Hydrogen in a spherical cavity: Temple and Lehmann bounds

In atomic units, H = −½∇² − 1/r acts in the 3D continuum region r < 4, with ψ = 0 at r = 4. Enclose E, the second level with ℓ = 2. Levels are counted within that sector.

Bounds, including intermediate ones, are rounded outwards (lower ones down, upper ones up). Gaps and percentages come from the printed numbers.

If E < ρ ≤ E₃, the third level, then (H − E)(H − ρ) ≥ 0. That gives Temple's E ≥ ⟨H⟩ − variance/(ρ − ⟨H⟩) whenever ⟨H⟩ < ρ. Removing the wall at r = 4 lowers every level, to the Coulomb level n = 2 + 3 = 5, so E₃ ≥ −1²/(2·5²) = −0.02000. A share 0.11 of the kinetic energy holds −1/r above its level n = 3, −(1/18)/0.11. The other 0.89 sees the empty cavity, whose third level exceeds 4.745, so E₃ ≥ 0.89·4.745 − (1/18)/0.11 ≥ 3.717. The tangent 1/r ≤ (19/32)/r² + 8/19 turns the empty cavity's Bessel order 5/2 into 9/4. That function's third positive zero exceeds 11.972, so E₃ ≥ 11.972²/32 − 8/19 ≥ 4.057. Rounding down, take ρ = 4.

Put r = 4x and write the radial function as r² f(x). On 0 < x < 1,
  Hf = [−x f″ − 6f′ − 8f]/(32x).
The measure is x⁶ dx, and f needs f(1) = 0. The first three basis functions are
  f₁ = 1 − x,  Hf₁ = −(1/16)/x + 1/4
  f₂ = x − x²,  Hf₂ = −(3/16)/x + 3/16 + (1/4)x
  f₃ = x² − x³,  Hf₃ = −7/16 + ½x + (1/4)x²
i, j | ⟨fᵢ, fⱼ⟩ | ⟨fᵢ, Hfⱼ⟩ | ⟨Hfᵢ, Hfⱼ⟩
1, 1 | 1/252 | 1/336 | 121/26880
1, 2 | 1/360 | 19/8064 | 87/17920
2, 2 | 1/495 | 41/20160 | 113/20160
1, 3 | 1/495 | 11/5760 | 41/8064
2, 3 | 1/660 | 37/21120 | 983/161280
3, 3 | 1/858 | 5/3168 | 863/126720

The 2×2 secular equation 5376ε² − 17760ε + 8965 = 0 has roots 0.62184 and 2.6818 (rounded up), so E ≤ 2.6818. Lehmann's vector, which maximizes the Temple bound, is near
  f = 2f₁ − f₂ = 2 − 3x + x²,
  Hf = (1/16)/x + 5/16 − (1/4)x,
with ⟨H⟩ = 1001/1504 ≈ 0.66556 and variance 0.17505. Subtracting 0.17505/3.3344 ≈ 0.05250 gives E ≥ 0.6130.
The 3×3 secular equation 28672ε³ − 247808ε² + 497024ε − 220077 = 0 has roots 0.62156, 2.0778 and 5.9436 (rounded up), so E ≤ 2.0778. Lehmann's vector is near
  f = 23f₁ − 57f₂ + 32f₃ = 23 − 80x + 89x² − 32x³,
  Hf = (37/4)/x − 303/16 + (7/4)x + 8x²,
with ⟨H⟩ = 9737/4672 ≈ 2.0841 and variance 0.08961. Subtracting 0.08961/1.916 ≈ 0.0468 gives E ≥ 2.0373.

More polynomials close the gap, which is given relative to Δ = E₃ − E ≈ 2.09:
functions | Ritz upper | Temple with Ritz's vector | Lehmann lower | gap/Δ | seconds
2 | 2.7 | −2.6 | 0.6 | 1.0 | 0.002
3 | 2.078 | 2.004 | 2.041 | 0.018 | 0.002
4 | 2.078 | 1.980 | 2.041 | 0.018 | 0.003
5 | 2.06849 | 2.06644 | 2.06802 | 2.2e-4 | 0.005
7 | 2.0684255 | 2.0684099 | 2.0684213 | 2.0e-6 | 0.007
9 | 2.068425172 | 2.068425131 | 2.068425161 | 5.3e-9 | 0.01

The lower bound that each floor gives, with three functions (the last is min Hψ/ψ for a polynomial with two nodes):
floor | ρ | Lehmann
free atom | −0.02 | no bound
shared kinetic energy | 3.717 | 2.0341
inverse-square tangent | 4.057 | 2.0426
local energy | 4.15 | 2.0444
At ρ = 4, raising the lower bound from 2.041 to 2.068425161 closes 74% of the 3-function gap.

Local-energy bounds on the lowest level at four values of ℓ:
ℓ | lower | upper
0 | −0.4833 | −0.4832
1 | 0.1435 | 0.1436
2 | 0.6213 | 0.6214
3 | 1.1430 | 1.1431
So E lies above the lowest levels of ℓ = 0, 1, 2 and 3.